Moment hierarchy for the spin-1 Heisenberg model on the bilayer square lattice, J = (1, 0.2)

Spins 1 sit on the infinite bilayer square lattice. Its 2D cell has two sites (A1, A2), and A1(1,0) is A1 shifted by (1,0) cells. Each cell's five bonds form two symmetry classes:
class 1, J₁ = 1: A1–A1(1,0), A1–A1(0,1), A2–A2(1,0), A2–A2(0,1) (in a layer, making separate nets)
class 2, J₂ = 0.2: A1–A2 (rungs, making dimers)
H = Σ J Sᵢ·Sⱼ counts each bond once, with ħ = 1. Bound the ground-state energy per site, e.

Bounds and proved ranges are rounded outwards (lower ends down, upper ends up), and a tiny safety margin can shift even round values. Gaps and percentages come from the printed numbers.

Let c₁, c₂ be the means of ⟨S·S⟩ over each class. Then e = 2c₁ + 0.1 c₂. Squares give a first bound. Their four-spin terms cancel by S×S = iS, and an unbonded pair is given its extreme S·S.
Let S be A1's spin, and L₁ the sum over A1(1,0), A1(−1,0), A1(0,1), A1(0,−1) and L₂ the spin of A2. For U = −5.2 S − L₁ − 0.2 L₂ + iS×(L₁ + 0.2 L₂) and V = 5.2 + S·(L₁ + 0.2 L₂),
  0 ≤ U†·U + V² = 81.12 + 28.2 S·L₁ + 6.12 S·L₂ + 3L₁² + 1.2 L₁·L₂ + 0.12 L₂².
On average S·L₁ = 4c₁, S·L₂ = c₂, L₁² ≤ 20, L₁·L₂ ≤ 4 and L₂² = 2, so 112.8 c₁ + 6.12 c₂ ≥ −146.16.
Multiplying by 0.01773 gives e ≥ −2.59142 + R, with the remainder R = 0.00006 c₁ − 0.00851 c₂ (rounded away from zero). Since c₁ ≥ −2 and c₂ ≤ 1, R ≥ −0.00863. So e ≥ −2.6001.

Any state bounds e from above. These repeat a unit along the given cell vectors, perhaps with commuting or disjoint gates on top, so that interval arithmetic can evaluate them on the infinite lattice.
optimized unit | repeated by | e ≤
four unentangled spins | (1,1) (1,−1) | −2.1 + 10⁻⁶
four spins with 10 commuting gates exp(−iθSᶻSᶻ), one a bond, in local axes | (1,1) (1,−1) | −2.3547
two 10-site clusters | (3,−1) (1,3) | −2.2848
two 10-site clusters joined by four 3-site and four 2-site gates | (3,−1) (1,3) | −2.3657

The matrix ⟨P†Q⟩ over any list of operators is positive semidefinite in every state. A ground state averaged over symmetries keeps its energy, so entries can be equated under translations and 16 point operations, and many vanish or coincide by spin symmetries and time reversal. Optimizing over the remaining entries, or moments, is a semidefinite program, whose dual certificate is verified in interval arithmetic. The list is centred on A1, with 1 included, and reach is the sum of an operator's sites' distances from the centre, in bonds. For example, with A1, A1(1,0), A2 as sites 0 to 2, the matrix's real part, summed over components, includes
P \ Q | S₀ | S₁ | S₂ | iS₀×S₁ | iS₀×S₂
S₀ | 2 | c₁ | c₂ | −c₁ | −c₂
S₁ | c₁ | 2 | ⟨S₁·S₂⟩ | c₁ | 0
S₂ | c₂ | ⟨S₁·S₂⟩ | 2 | 0 | c₂
iS₀×S₁ | −c₁ | c₁ | 0 | 4 − c₁ − ⟨(S₀·S₁)²⟩ | 2⟨S₁·S₂⟩ − Re⟨(S₀·S₁)(S₀·S₂)⟩
iS₀×S₂ | −c₂ | 0 | c₂ | 2⟨S₁·S₂⟩ − Re⟨(S₀·S₁)(S₀·S₂)⟩ | 4 − c₂ − ⟨(S₀·S₂)²⟩

rung | operators added (how many) | moments | e ≥ | relative gap to −2.3657 | uncertified c₁, c₂ | seconds
1 | Sᵢ to reach 1 (6) | 5 | −4.2001 | 78% | −2.00, −2.00 | <0.1
2 | Sᵢ to reach 5 (102) | 65 | −4.2001 | 78% | −2.00, −2.00 | 0.1
3 | Sᵢ·Sⱼ on bonds to reach 7 (125) | 199 | −4.2001 | 78% | −2.00, −2.00 | 0.3
4 | Sᵢ×Sⱼ on bonds to reach 5 (65) | 331 | −2.4892 | 5.2% | −1.20, −0.91 | 1
5 | rank-2 SᵢSⱼ on bonds to reach 5 (65) | 331 | −2.4890 | 5.2% | −1.20, −0.91 | 1
6 | products of spins two steps apart to reach 2 (66) | 688 | −2.4465 | 3.4% | −1.18, −0.86 | 2
7 | three-spin products to reach 3 (120) | 1385 | −2.4350 | 2.9% | −1.17, −0.85 | 6
8 | Sᵢ to reach 7 (198); Sᵢ·Sⱼ on bonds to reach 11 (305); Sᵢ×Sⱼ on bonds to reach 7 (125); rank-2 SᵢSⱼ on bonds to reach 13 (425); products of spins two steps apart to reach 4 (276) | 4593 | −2.4281 | 2.6% | −1.17, −0.85 | 160
Rank 2 is the symmetric traceless part of the tensor product, and pairs two steps apart get all three products. Three-spin products live on connected triples, as Sᵢ(Sⱼ·Sₖ) and Sᵢ·(Sⱼ×Sₖ). The levels of a two-arm star require c₁ + c₂ ≥ −3, but rungs 1, 2 and 3 have −4.00, −4.00 and −4.00. Rung 4 has −2.11.

Starting from rung 7's −2.4350, each group of operators is either dropped or extended by one shell, and the extensions' gains were used to choose rung 8:
operators | e ≥ if dropped | next reach (how many) | moments | e ≥ if extended
Sᵢ | −2.4974 | 6 (146) | 1610 | −2.4335
Sᵢ·Sⱼ on bonds | −2.4410 | 9 (205) | 1544 | −2.4350
Sᵢ×Sⱼ on bonds | −2.4770 | 7 (125) | 1632 | −2.4318
rank-2 SᵢSⱼ on bonds | −2.4350 | 7 (125) | 1632 | −2.4350
products of spins two steps apart | −2.4439 | 4 (276) | 1984 | −2.4325
three-spin products | −2.4465 | 4 (152) | 1646 | −2.4348
Dropping Sᵢ costs most, 0.0624 or 90% of that rung's gap. Of the extensions that were run, that of Sᵢ×Sⱼ on bonds gains most, 0.0032 or 4.6% of that rung's gap.

Rung 8 raises the −2.6001 worked out above to −2.4281, with a separate certificate that isn't printed. So −2.4281 ≤ e ≤ −2.3657, which is 0.2657 to 0.3281 below the unentangled state's −2.1. Quantum Monte Carlo on 968 sites at temperature 1/20 gives an uncertified −2.4063 ± 0.0004, 35% of the way from the lower bound to the upper. Minimizing and maximizing a mean under rung 7 and e ≤ −2.3657 bounds it too.
symmetry-averaged mean | rung 8, uncertified | best trial state | proved range
c₁ | −1.171 | −1.141 | −1.182 to −1.123
c₂ | −0.852 | −0.832 | −1.191 to −0.018 (valid, but the solve stopped short)
S·S on A1–A1(1,1) (2 steps) | 0.916 | not run | 0.774 to 0.985
S·S on A1–A2(1,0) (2 steps) | 0.806 | not run | 0.004 to 0.974
S·S on A1–A2(1,1) (3 steps) | −0.806 | not run | −1.046 to 0.018
S·S on A1–A1(2,1) (3 steps) | −0.857 | not run | −1.022 to −0.591
S·S on A1–A2(2,1) (4 steps) | 0.791 | not run | not run

At other values of the spin S, rung 7 and a state with commuting gates, its repeating unit and angles chosen afresh for each row, give these bounds, beside the rung's uncertified means, all divided by S²:
S | e/S² ≥ | e/S² ≤ | relative gap | c₁ | c₂ | S·S on A1–A1(1,1)
1/2 | −2.8240 | −2.6368 | 7.1% | −1.38 | −0.66 | 0.84
3/2 | −2.3164 | −2.2667 | 2.2% | −1.11 | −0.91 | 0.94
2 | −2.2597 | −2.2238 | 1.6% | −1.08 | −0.93 | 0.96
5/2 | −2.2265 | −2.1985 | 1.3% | −1.07 | −0.95 | 0.97
3 | −2.2047 | −2.1817 | 1.1% | −1.05 | −0.96 | 0.97